An image state outside a metal in a pressing field

The image charge is 1, so v = 0.25/z. In atomic units H = −½ d²/dz² + V on the continuum z > 0, with a hard wall at 0 and V = −v + 0.0005z. Enclose E, the third level.

Bounds are rounded outwards (lower ones down, upper ones up), and coefficients so as to lower each tangent and raise the parabola; even an exact value may get a small safety margin. Gaps and percentages come from the printed numbers.

Since V ≥ −0.25/z, the Coulomb level with two nodes, n = 3, gives E ≥ −0.25²/(2·3²) = −1/288. V is convex in 1/z, so it lies above its tangent at z = 20, 0.01999 − 0.4501/z. Hence E ≥ 0.01999 − 0.4501²/(2·3²) ≥ 0.00873. V is concave in z², so it lies below the parabola −0.00196 + 0.00001006z² that touches at z = 35. Its frequency is ω = √0.00002012, so E ≤ −0.00196 + 5.5ω ≤ 0.02272.

Some values, each from the unrounded v:
z | V | tangent | parabola
0.9 | −0.277 | −0.480 | −0.00195
3 | −0.0818 | −0.130 | −0.00187
7 | −0.0322 | −0.0443 | −0.00147
10 | −0.0200 | −0.0250 | −9.54e-4
20 | −0.00250 | −0.00252 | 0.00206
30 | 0.00667 | 0.00499 | 0.00709
40 | 0.0138 | 0.00874 | 0.0141
70 | 0.0314 | 0.0136 | 0.0473
100 | 0.0475 | 0.0155 | 0.0986

Temple's E ≥ ⟨H⟩ − variance/(ρ − ⟨H⟩) needs a floor ρ under all but three levels. The tangent at z = 27, with n = 4, gives 0.02699 − 0.6146²/(2·4²) ≥ 0.01518. Counting nodes in a staircase below V gives ρ = 0.0225.

Lehmann's and Ritz's bounds from z (1 + (α − 0.25)z)exp(−αz), with a geometric sequence of α chosen afresh in each row. The moments (uncertified) are Ritz's, and the variance is that of the mixture with the highest Temple bound. Gaps are relative to the last ⟨v⟩.
functions | first α | ratio | ⟨z⟩ | ⟨v⟩ | variance | lower | upper | gap/⟨v⟩ | seconds, given the α
3 | 0.12 | 1.5 | 32.6 | 0.0141 | 1.3e-5 | 0.0132 | 0.0151 | 0.13 | 0.01
4 | 0.1 | 1.2 | 31.6 | 0.0135 | 7.3e-6 | 0.01399 | 0.01464 | 0.045 | 0.02
5 | 0.1 | 1.3 | 29.5 | 0.0143 | 2.7e-6 | 0.01411 | 0.01434 | 0.016 | 0.02
7 | 0.1 | 1.2 | 28.9 | 0.0146 | 8.4e-7 | 0.014234 | 0.014254 | 0.0014 | 0.02
10 | 0.09 | 1.2 | 28.8 | 0.0146 | 7.3e-8 | 0.0142423 | 0.0142444 | 1.4e-4 | 0.03
14 | 0.08 | 1.2 | 28.8 | 0.0146 | 3.9e-10 | 0.014243911 | 0.014243950 | 2.7e-6 | 0.04
19 | 0.06 | 1.2 | 28.8 | 0.0146 | 7.8e-11 | 0.0142439345 | 0.0142439433 | 6.0e-7 | 0.06

So 0.0142439345 ≤ E ≤ 0.0142439433. Half of the variance comes from z < 29 with three functions, and from z < 40 with 19. Relative to ⟨v⟩, the earlier lower bounds fall short of the best upper one by 121% (Coulomb) and 38% (tangent).

Some low levels:
level | tangent | parabola | lower | upper
1 | −0.02932 | −0.00965 | −0.028335 | −0.028334
2 | −0.00098 | 0.01222 | 0.002174 | 0.002176
3 | 0.00873 | 0.02272 | 0.014243 | 0.014244
4 | 0.01518 | 0.03084 | 0.022897 | 0.022900